Choosing operators to bound an electron attachment energy: 4 electrons in 4 orbitals of the molecule CB1CO1 with its C1–B bond stretched to 2.65 Å

The molecule C₂H₅BO (SMILES CB1CO1, with its heavy atoms numbered from the left), with its C1–B bond stretched from 1.56 to 2.65 Å. We keep 4 electrons in 4 atom-centred combinations of RHF/6-31G orbitals, and freeze the other 26. They are 1 = sp(C1→B), 2 = sp(B→C1), 3 = p(O), 4 = p(B).

Let a_p and b_p remove an up and a down electron from orbital p, and E_pq = a_p†a_q + b_p†b_q. Then H = Σ h_pq E_pq + ½ Σ (pq|rs) (E_pq E_rs − δ_qr E_ps) is defined by these rounded integrals, with h_pq = h_qp and (pq|rs) = (qp|rs) = (rs|pq). Any others are set to zero. That can drop small repulsion integrals, apart from their mean field, which we add to h. With that and the rounding, this H is only a model of the active space. Energies are in millihartree.
h11 = −1030, h22 = −1290, h33 = −1652, h44 = −1169, h12 = −89, h34 = −119
(11|11) = 607, (11|22) = 292, (11|33) = 163, (11|44) = 225, (22|22) = 557, (22|33) = 276, (22|44) = 459, (33|33) = 796, (33|44) = 326, (44|44) = 508
(12|12) = 7, (24|24) = 64, (34|34) = 4
(11|12) = −9, (11|34) = −3, (22|12) = −2, (22|34) = −5, (33|12) = −12, (33|34) = −12, (44|12) = −8, (44|34) = 2
(23|24) = −5

Let E₁ be the lowest energy of this finite-basis H for 4 electrons with total spin 0 (sector 1), and E₂ that for 5 electrons with total spin 1/2 (sector 2), in the same orbitals. To bound E₂ − E₁ we need both energies from both sides. ⟨H⟩ is linear in the moments γ_pq = ⟨E_pq⟩ and Γ(pq|rs) = ⟨E_pq E_rs⟩ − δ_qr γ_ps, the spin-free one- and two-electron reduced density matrices (RDMs). As H is real, we can take the state to be real, with γ_pq = γ_qp and Γ(pq|rs) = Γ(rs|pq) = Γ(qp|sr). Minimizing ⟨H⟩ over all values of the moments that meet a chosen set of necessary conditions is a semidefinite program, and gives a lower bound (the variational 2-RDM method, or bootstrap).

Our operators are the excitations E_pq, the triplet excitations M_pq = √6 b_p†a_q, the singlet pairs S_pq = b_q a_p + b_p a_q, the triplet pairs T_pq = √6 a_q a_p, the hole pairs S† and T†, and c_p = √2 a_p and c†. The square roots only clear fractions. Averaging a state over all directions of its spin leaves γ and Γ unchanged, so we always do so, for trial states too. Then γ and Γ determine the averages of our operators' products. Normal ordering gives
⟨S_pq†S_rs⟩ = Γ(pr|qs) + Γ(ps|qr)
For holes, add 2δ_pq w_rs + 2δ_rs w_pq − δ_ps w_rq − δ_rq w_ps to each Γ(pq|rs), where w = δ − γ.

The N-representability conditions that we impose are:
- Sum rules, two for the number of electrons and one for the total spin: in sector 1, Σ γ_pp = 4, Σ_r Γ(pq|rr) = 3γ_pq and Σ_r Γ(pr|rq) = 0, and in sector 2, Σ γ_pp = 5, Σ_r Γ(pq|rr) = 4γ_pq and Σ Γ(pq|qp) = −4.
- Box bounds: 0 ≤ γ_pp ≤ 2, 0 ≤ Γ(pp|qq) ≤ 4, and any other γ is within ±1 and Γ within ±2.
- ⟨A†A⟩ ≥ 0 for each single operator A above.
- The square O†O has ⟨O†O⟩ ≥ 0 for every real combination O of the operators in a chosen basis, so that their moment matrix ⟨A†B⟩ is positive semidefinite. It has a block for each type of operator, and the constant 1 counts as type E. Complete blocks give the P (S, T), Q (S†, T†) and G (E, M) conditions.

This H is small enough to diagonalize, so we do that first. To make a trial state for each sector, we take the main kets of its exact lowest state, and optimize and round their amplitudes. Each trial state, which we don't normalize, gives an upper bound. In its kets, pq creates the singlet pair a_p†b_q† + a_q†b_p†, pp creates a_p†b_p†, and a lone p creates a_p†.
ψ₁ = 100|12 33⟩ + 62|22 33⟩ + 52|11 33⟩ + 44|12 34⟩ + 24|11 34⟩ + 23|22 34⟩ + 8|12 44⟩ + 5|11 44⟩ − 5|33 44⟩ + 4|13 24⟩ + 4|22 44⟩
Its energy is U₁ ≈ −3899.582, and its correlation energy, counted from the determinant of its most occupied natural orbitals, is 48. The orbitals hold 0.97, 1.03, 1.73 and 0.27 electrons.

ψ₂ = 100|22 33 1⟩ − 72|11 33 2⟩ + 31|22 34 1⟩ − 26|11 34 2⟩ − 16|33 44 1⟩ + 5|22 44 1⟩ − 4|11 44 2⟩ − 3|33 44 2⟩
Its energy is U₂ ≈ −3740.094, and its correlation energy, counted from the determinant of its most occupied natural orbitals, is 8.7. The orbitals hold 1.35, 1.62, 1.82 and 0.21 electrons. We also solve each sector with complete blocks beforehand, and use those bounds and the exact energies to decide when to stop.

Each sector's gap is its U minus its lower bound, a gain is a rise of that bound, and the window on E₂ − E₁ is the sum of the two gaps. We use one basis for both sectors. We start from 39 operators, and add 3 by a quick search in sector 1 that, after each solve, takes the candidate with the highest estimated gain per operator. That gives this basis:
Complete blocks: E, M, T†
Block S: S12, S22, S44
The bounds are then −3903.85 and −3765.81.

At each step we look for single operators or groups of up to three that would rule out either sector's minimizer, and shortlist them by cheap estimates that use the trial states. We try each candidate by solving both sectors again, and keep the one that narrows the window most per operator. Those that we show or work through are picked afterwards: the winner, the best for each sector alone, and a sample that favours the better ones. We give each with the lowest eigenvalue that its block would have at each sector's minimizer. It can gain only where that is negative. Choices are made before rounding, and ties or very near ties are broken arbitrarily. Gains, losses and computed bounds follow from the rounded gaps, so a very small gain or loss shows as zero. Moments, matrix entries, weights and other diagnostics are each rounded from unrounded values, so they can disagree in the last digits, or show as zero when small. Numbers are computed in floating point unless they are called proved. Proved bounds are rounded outwards, and their differences come from the printed numbers. By the minimizer we mean the optimal moments, taken near their analytic centre if they aren't unique.

Step 1. The gaps are 4.27 and 25.72. We try 9 candidates, and show 8.
The minimizer in sector 1 has Γ(14|14) = −0.05 (−0.01 in ψ₁; coefficient 0 in ⟨H⟩). For A = S11, B = S44, C = S12 and D = S34,
⟨A†A⟩ = 2Γ(11|11) = 0.406
⟨A†B⟩ = 2Γ(14|14) = −0.107, ⟨B†B⟩ = 2Γ(44|44) = 0.032
⟨A†C⟩ = 2Γ(11|12) = 0.794, ⟨B†C⟩ = 2Γ(14|24) = −0.186, ⟨C†C⟩ = Γ(11|22) + Γ(12|21) = 1.50
⟨A†D⟩ = 2Γ(13|14) = 0.08, ⟨B†D⟩ = 2Γ(34|44) = 0.09, ⟨C†D⟩ = Γ(13|24) + Γ(14|23) = 0.04, ⟨D†D⟩ = Γ(33|44) + Γ(34|43) = 0.56
So O = A + 0.8B − 0.4C − 0.2D has ⟨O†O⟩ = −0.053, against 0.019 in ψ₁.
add | eigenvalue in sector 1 | in sector 2 | gain in sector 1 | in sector 2
S11 | −0.015 | −0.18 | 0.28 | 4.59
S11, S34 | −0.033 | −0.30 | 1.00 | 7.56
S34 | −0.019 | −0.25 | 0.68 | 7.34
S11†, S12† | 0.014 | −0.10 | 0.00 | 9.40
S11†, S22† | 0.016 | −0.034 | 0.00 | 1.12
S12†, S33†, S34† | −0.022 | −0.0063 | 1.90 | 0.72
S33†, S34† | −0.016 | −0.0062 | 1.32 | 0.71
S33†, S44† | −0.015 | −0.0056 | 1.23 | 0.67
We keep S34, which takes a singlet pair from p(O) and p(B).

The dual solution is a certificate: it writes ⟨H⟩ as the bound plus nonnegative terms, such as weighted squares. A term's slack is its value in ψ, so the slacks add up to the gap and show where the bound, or ψ, falls short. In a tight certificate, an operator's square can therefore have a large weight only if the operator nearly annihilates ψ. A certificate's split into squares isn't unique, so squares that we quote in different places can come from different splits.

Step 2. The gaps are 3.59 and 18.38. We try 10 candidates, and show 7.
Sector 1. Slack in each block or other part of the certificate, leaving out any that rounds to zero: single operators 0.51, E 1.67, M 1.01, S 0.35, T† 0.05.
Sector 1. Terms with most slack, taking at most one from each block: the square of E11 + 0.75 E22 + 0.51 E44 − 2.05 + … with weight 439 has 0.8; the square of M32 + 0.37 M42 − 0.1 M24 + 0.09 M31 + … with weight 30 has 0.6.
Sector 1. The off-diagonal moments that lower the minimizer's energy most, relative to ψ₁, are Γ(24|24) = −0.048 (−0.017 in ψ₁; coefficient 64 in ⟨H⟩, counting every term with this moment), γ34 = 0.671 (0.663 in ψ₁; coefficient −238 in ⟨H⟩), Γ(24|42) = −0.182 (−0.159 in ψ₁; coefficient 64 in ⟨H⟩) and Γ(33|34) = 0.623 (0.614 in ψ₁; coefficient −24 in ⟨H⟩).
Sector 2. Slack by part: single operators 2.3, E 7.3, M 5.7, S 2.0, T† 1.1.
Sector 2. Terms with most slack: the square of E11 − 0.42 E12 + 0.36 E21 − 0.75 + … with weight 127 has 5.7; the square of M12 + 0.89 M22 − 0.75 M21 − 0.29 M11 + … with weight 12 has 4.4; the square of S44 − 0.5 S34 + 0.3 S22 − 0.12 S12 with weight 29 has 2.0.
The minimizer in sector 2 has Γ(11|11) = 0.553 (0.70 in ψ₂), γ12 = 0.620 (0.47 in ψ₂; coefficient −178 in ⟨H⟩), γ11 = 1.276, γ22 = 1.29, Γ(11|12) = 0.477, Γ(11|22) = 1.49 and Γ(12|21) = −0.20. For O = S11† + 0.3 S12†,
⟨O†O⟩ = [4 − 4γ11 + 2Γ(11|11)] + 0.09[2 − γ11 − γ22 + Γ(11|22) + Γ(12|21)] + 0.6[2Γ(11|12) − 2γ12] = 0.002 + 0.065 − 0.172 = −0.105, against less than 0.001 in ψ₂.
add | eigenvalue 1 | eigenvalue 2 | gain 1 | gain 2
S14, S23, S24 | −0.0018 | −0.10 | 0.03 | 1.59
S14, S24 | 0 | −0.046 | 0.00 | 0.32
S33 | −0.0012 | −0.038 | 0.03 | 1.35
S11†, S12† | 0.012 | −0.10 | 0.00 | 9.39
S12†, S22†, S33† | −0.018 | −0.020 | 0.14 | 0.40
S33†, S34† | −0.016 | −0.0060 | 1.63 | 0.66
S34†, S44† | −0.0019 | −0.0012 | 0.02 | 0.03
We keep S11† and S12†.

Step 3. The gaps are 3.59 and 8.99. We try 6 candidates.
The minimizer in sector 2 has Γ(11|11) = 0.62 (0.70 in ψ₂) and Γ(13|13) = −0.014 (0.001 in ψ₂; coefficient 0 in ⟨H⟩). For A = S33† and B = S11†,
⟨A†A⟩ = 4 − 4γ33 + 2Γ(33|33) = 0
⟨A†B⟩ = 2Γ(13|13) = −0.029, ⟨B†B⟩ = 4 − 4γ11 + 2Γ(11|11) = 0.04
So O = A + 0.5B has ⟨O†O⟩ = −0.019, against 0.012 in ψ₂.
add | eigenvalue 1 | eigenvalue 2 | gain 1 | gain 2
S11 | −0.037 | −0.10 | 0.32 | 0.55
S33 | −0.0012 | −0.036 | 0.03 | 1.40
S22† | 0.0072 | −0.0050 | 0.00 | 0.17
S33† | −0.025 | −0.028 | 0.06 | 0.07
S34† | 0.0032 | −0.015 | 0.00 | 0.18
S44† | 0.0009 | −0.0087 | 0.00 | 0.10
We keep S33, which takes a singlet pair from p(O). The operator S33 − 3.2 S34 takes an electron from the antibonding combination of p(O) and p(B), φ3 − 3.2φ4 (where φ_p is orbital p), which holds only 0.03 electrons. So its square averages to only 0.37 in ψ₂, against 3.3 for S33 alone. The new certificate in sector 2 has S33 in the square of S44 − 0.63 S34 + 0.28 S22 + 0.14 S33 + …, with weight 33, and its cross terms with S33 supply −12 of the coefficient −24 of Γ(33|34) in ⟨H⟩.

Step 4. The gaps are 3.56 and 7.59. We try 5 candidates.
Sector 2. Terms with most slack: the square of M21 + 0.74 M11 + 0.21 M44 − 0.1 M34 + … with weight 37 has 2.5; the square of S33† with weight 137 has 1.2.
The minimizer in sector 1 has Γ(14|14) = −0.056 (−0.01 in ψ₁; coefficient 0 in ⟨H⟩), Γ(11|11) = 0.204, Γ(11|12) = 0.396, Γ(11|22) = 0.75, Γ(12|21) = 0.75, Γ(14|24) = −0.076 and Γ(44|44) = 0.016. For O = S11 + 0.7 S44 − 0.4 S12,
⟨O†O⟩ = 2Γ(11|11) + 0.98Γ(44|44) + 0.16[Γ(11|22) + Γ(12|21)] + 2.8Γ(14|14) − 1.6Γ(11|12) − 1.12Γ(14|24) = 0.408 + 0.016 + 0.240 − 0.157 − 0.634 + 0.085 = −0.042, against 0.029 in ψ₁.
add | eigenvalue 1 | eigenvalue 2 | gain 1 | gain 2
S11 | −0.040 | −0.12 | 0.32 | 0.14
S22† | 0.0066 | −0.0076 | 0.00 | 0.24
S33† | −0.024 | −0.028 | 0.05 | 0.11
S34† | 0.0028 | −0.020 | 0.00 | 0.20
S44† | 0.0007 | −0.016 | 0.00 | 0.14
We keep S11, which takes a singlet pair from sp(C1→B). To see why S11 and S12 go together, note that S11|11 33⟩ = S12|12 33⟩. These kets have amplitudes 52 and 100 in ψ₁, so they cancel in S11 − 0.52 S12. Its square averages to 0.0011 in ψ₁, against 0.43 for S11 alone. The new certificate in sector 1 has S11 in the square of S11 − 0.36 S12 − 0.26 S22 − 0.21 S34 + …, with weight 33.

Step 5. The gaps are 3.24 and 7.45. We try 9 candidates, and show 8.
The minimizer in sector 1 has Γ(11|12) = 0.396 (0.402 in ψ₁; coefficient −18 in ⟨H⟩) and Γ(11|11) = 0.209 (0.215 in ψ₁). For A = S11†, B = S12† and C = S34†,
⟨A†A⟩ = 4 − 4γ11 + 2Γ(11|11) = 0.5519
⟨A†B⟩ = −2γ12 + 2Γ(11|12) = −0.9102, ⟨B†B⟩ = 2 − γ11 − γ22 + Γ(11|22) + Γ(12|21) = 1.507
⟨A†C⟩ = 2Γ(13|14) = 0.043, ⟨B†C⟩ = Γ(13|24) + Γ(14|23) = 0.038, ⟨C†C⟩ = 2 − γ33 − γ44 + Γ(33|44) + Γ(34|43) = 0.55
So O = A + 0.6B − 0.1C has ⟨O†O⟩ = −0.0055, against 0.0045 in ψ₁.
add | eigenvalue 1 | eigenvalue 2 | gain 1 | gain 2
S14, S23, S24 | −0.0023 | −0.060 | 0.08 | 1.07
S23, S24 | 0 | −0.020 | 0.00 | 0.27
S22† | −0.0032 | −0.0089 | 0.07 | 0.30
S22†, S34†, S44† | −0.016 | −0.031 | 0.96 | 0.44
S22†, S44† | −0.014 | −0.022 | 0.85 | 0.31
S33† | −0.024 | −0.0047 | 0.11 | 0.02
S34† | −0.0042 | −0.0013 | 0.12 | 0.07
S44† | −0.0052 | −0.000072 | 0.28 | 0.00
We keep S22† and S44†. The new certificate in sector 1 has S44† in the square of S11† + 0.79 S12† + 0.36 S22† + 0.06 S44†, with weight 60.

Step 6. The gaps are 2.393 and 7.14. We try 4 candidates.
The minimizer in sector 2 has Γ(22|22) = 1.10 (1.27 in ψ₂) and γ12 = 0.54 (0.47 in ψ₂; coefficient −178 in ⟨H⟩). For A = S33†, B = S12† and C = S22†,
⟨A†A⟩ = 4 − 4γ33 + 2Γ(33|33) = 0
⟨A†B⟩ = 2Γ(13|23) = −0.016, ⟨B†B⟩ = 2 − γ11 − γ22 + Γ(11|22) + Γ(12|21) = 0.28
⟨A†C⟩ = 2Γ(23|23) = −0.045, ⟨B†C⟩ = −2γ12 + 2Γ(12|22) = −0.19, ⟨C†C⟩ = 4 − 4γ22 + 2Γ(22|22) = 0.27
So O = A + 0.3B + 0.3C has ⟨O†O⟩ = −0.021, against 0.0006 in ψ₂.
add | eigenvalue 1 | eigenvalue 2 | gain 1 | gain 2
S14, S23, S24 | −0.0049 | −0.051 | 0.091 | 0.98
S23, S24 | −0.0044 | −0.011 | 0.083 | 0.12
S33† | −0.035 | −0.021 | 0.969 | 1.59
S34† | −0.014 | −0.017 | 0.109 | 0.13
We keep S33†, which puts a singlet pair into p(O). Note that S33†|22 44 1⟩ = S44†|22 33 1⟩. These kets have amplitudes 5 and 100 in ψ₂, so they cancel in S33† − 0.05 S44†. Its square averages to 0.000034 in ψ₂, against 0.0087 for S33† alone. The new certificate in sector 2 has S33† in the square of S33† + 0.06 S22† + 0.05 S12† − 0.03 S44† + …, with weight 161.

Step 7. The gaps are 1.424 and 5.55. We try 5 candidates, and show 4.
Sector 2. Slack by part: E 1.0, M 3.3, S 0.9, S† 0.2, T† 0.2.
The minimizer in sector 2 has Γ(24|42) = −0.27 (−0.14 in ψ₂; coefficient 64 in ⟨H⟩) and Γ(12|44) = 0.26 (0.09 in ψ₂; coefficient −16 in ⟨H⟩). For A = S24, B = S14 and C = S23,
⟨A†A⟩ = Γ(22|44) + Γ(24|42) = 0.102
⟨A†B⟩ = Γ(12|44) + Γ(14|42) = 0.169, ⟨B†B⟩ = Γ(11|44) + Γ(14|41) = 0.28
⟨A†C⟩ = Γ(22|34) + Γ(23|42) = 0.39, ⟨B†C⟩ = Γ(12|43) + Γ(13|42) = 0.17, ⟨C†C⟩ = Γ(22|33) + Γ(23|32) = 1.35
So O = A − 0.4B − 0.2C has ⟨O†O⟩ = −0.063, against 0.029 in ψ₂.
add | eigenvalue 1 | eigenvalue 2 | gain 1 | gain 2
S13, S23, S24 | −0.00093 | −0.010 | 0.010 | 0.07
S14, S23, S24 | −0.0014 | −0.053 | 0.026 | 1.04
S23, S24 | −0.00093 | −0.0085 | 0.010 | 0.05
S34† | −0.0045 | −0.012 | 0.084 | 0.12
We keep S14, S23 and S24. The operator S23 − 3.2 S24 takes an electron from the antibonding combination of p(O) and p(B), φ3 − 3.2φ4, which holds only 0.03 electrons. So its square averages to only 0.045 in ψ₂, against 1.5 for S23 alone. The new certificate in sector 2 has S23 in the square of S24 − 0.29 S14 − 0.24 S23, with weight 34.

Step 8. The gaps are 1.398 and 4.51. We try 5 candidates.
Sector 1. Slack by part: E 0.74, M 0.19, S 0.22, S† 0.16, T† 0.09.
Sector 1. Terms with most slack: the square of E14 − 0.6 E13 + 0.58 E31 + 0.5 E32 + … with weight 35 has 0.41; the square of S24 − 0.28 S23 − 0.11 S14 with weight 30 has 0.12; the square of S33† + 0.07 S12† − 0.07 S44† + 0.06 S22† + … with weight 144 has 0.12.
Sector 1. Off the diagonal, the energy is lowered most by γ34 = 0.669 (0.663 in ψ₁; coefficient −238 in ⟨H⟩), Γ(24|42) = −0.168 (−0.159 in ψ₁; coefficient 64 in ⟨H⟩), Γ(24|24) = −0.021 (−0.017 in ψ₁; coefficient 64 in ⟨H⟩) and Γ(33|34) = 0.622 (0.614 in ψ₁; coefficient −24 in ⟨H⟩).
The minimizer in sector 2 has Γ(11|33) = 2.38 (2.44 in ψ₂). For A = S13† and B = S24†,
⟨A†A⟩ = 2 − γ11 − γ33 + Γ(11|33) + Γ(13|31) = 0.0258
⟨A†B⟩ = Γ(12|34) + Γ(14|32) = 0.095, ⟨B†B⟩ = 2 − γ22 − γ44 + Γ(22|44) + Γ(24|42) = 0.27
So O = A − 0.3B has ⟨O†O⟩ = −0.0069, against 0.0051 in ψ₂.
add | eigenvalue 1 | eigenvalue 2 | gain 1 | gain 2
S13 | −0.0025 | −0.020 | 0.141 | 0.59
S13†, S14† | 0 | −0.0072 | 0.000 | 0.16
S13†, S24† | 0 | −0.0064 | 0.000 | 0.16
S14†, S24† | 0 | −0.012 | 0.000 | 0.31
S34† | −0.0029 | −0.0049 | 0.063 | 0.11
We keep S13, which takes a singlet pair from sp(C1→B) and p(O). The operator S13 − 3.2 S14 takes an electron from the antibonding combination of p(O) and p(B), φ3 − 3.2φ4, which holds only 0.03 electrons. So its square averages to only 0.20 in ψ₂, against 1.2 for S13 alone. The new certificate in sector 2 has S13 in the square of S24 − 0.38 S14 − 0.26 S23 + 0.12 S13, with weight 36, and its cross terms with S13 supply −3.2 of the coefficient −6 of Γ(11|34) in ⟨H⟩.

Step 9. The gaps are 1.257 and 3.92. We try 2 candidates.
Sector 2. Slack by part: E 0.86, M 1.85, S 0.84, S† 0.19, T† 0.18.
Sector 2. Terms with most slack: the square of M21 + 0.76 M11 − 0.23 M34 − 0.09 M33 + … with weight 23 has 1.6; the square of S12 − 0.75 S44 − 0.72 S11 − 0.56 S22 + … with weight 19 has 0.5; the square of E32 + 0.78 E24 + 0.51 E42 + 0.47 E14 + … with weight 40 has 0.44.
The minimizer in sector 2 has γ44 = 0.40 (0.21 in ψ₂) and Γ(24|42) = −0.28 (−0.14 in ψ₂; coefficient 64 in ⟨H⟩). For A = S24† and B = S14†,
⟨A†A⟩ = 2 − γ22 − γ44 + Γ(22|44) + Γ(24|42) = 0.274
⟨A†B⟩ = −γ12 + Γ(12|44) + Γ(14|42) = −0.423, ⟨B†B⟩ = 2 − γ11 − γ44 + Γ(11|44) + Γ(14|41) = 0.598
So O = A + 0.7B has ⟨O†O⟩ = −0.025, against 0.0012 in ψ₂.
add | eigenvalue 1 | eigenvalue 2 | gain 1 | gain 2
S14†, S24† | 0 | −0.017 | 0.000 | 0.67
S34† | −0.0027 | −0.0082 | 0.071 | 0.16
We keep S14† and S24†. The operator S14† + 1.3 S24† puts an electron into the bonding combination of sp(C1→B) and sp(B→C1), φ1 + 1.3φ2, which already holds 1.98 electrons. So its square averages to only 0.0026 in ψ₂, against 0.58 for S14† alone. The new certificate in sector 2 has S14† in the square of S24† + 0.7 S14†, with weight 36, and its cross terms with S14† supply −50 of the coefficient −178 of γ12 in ⟨H⟩.

With 14 operators added, the gaps are 1.257 and 3.25. We stop here, because little is left to gain in this way. Complete blocks would leave 1.186 and 2.950. This is what each of the earlier choices is now worth:
operators | loss in sector 1 if removed | in sector 2
S34 | 0.305 | 4.83
S11†, S12† | 0.322 | 9.38
S33 | 0.270 | 1.93
S11 | 0.374 | 0.73
S22†, S44† | 1.708 | 2.48
S33† | 1.034 | 1.59
S14, S23, S24 | 0.167 | 2.22
S13 | 0.141 | 0.95

The sum-of-squares certificate for the conditions that we chose, rounded to rational numbers and verified in exact arithmetic, proves E₁ ≥ −3900.840. These are some of its main squares:
weight | operator | slack
137 | E11 + 0.26 E21 − 0.24 E12 − 1.07 + … | 0.20
47 | S11 − 0.49 S12 − 0.19 S34 + 0.07 S33 + … | 0.04
35 | M44 − 0.45 M12 − 0.41 M43 + 0.32 M11 + … | 0.07
20 | S22† + 0.95 S12† + 0.71 S11† + 0.04 S44† | 0.04
The operator S34 − 0.4 S33 takes an electron from the antibonding combination of p(B) and p(O), φ4 − 0.4φ3, which holds only 0.013 electrons. So its square averages to only 0.0042 in ψ₁, against 0.52 for S34 alone.

The sum-of-squares certificate for the conditions that we chose, rounded to rational numbers and verified in exact arithmetic, proves E₂ ≥ −3743.35. These are some of its main squares:
weight | operator | slack
133 | E34 + 0.6 E44 + 0.26 E22 − 1.22 + … | 0.24
36 | S24† + 0.7 S14† | 0.05
24 | S12 − 0.74 S11 − 0.41 S22 − 0.05 S34 + … | 0.30
16 | M21 + 0.77 M11 − 0.34 M33 − 0.13 M43 + … | 1.22

With the trial states, we have proved −3900.84 ≤ E₁ ≤ −3899.58 and −3743.35 ≤ E₂ ≤ −3740.09, and so 156.23 ≤ E₂ − E₁ ≤ 160.75. In particular, sector 1 is the lower. This holds for this rounded H, and is not a bound for the real molecule. Our earlier diagonalization gave E₂ − E₁ ≈ 159.22.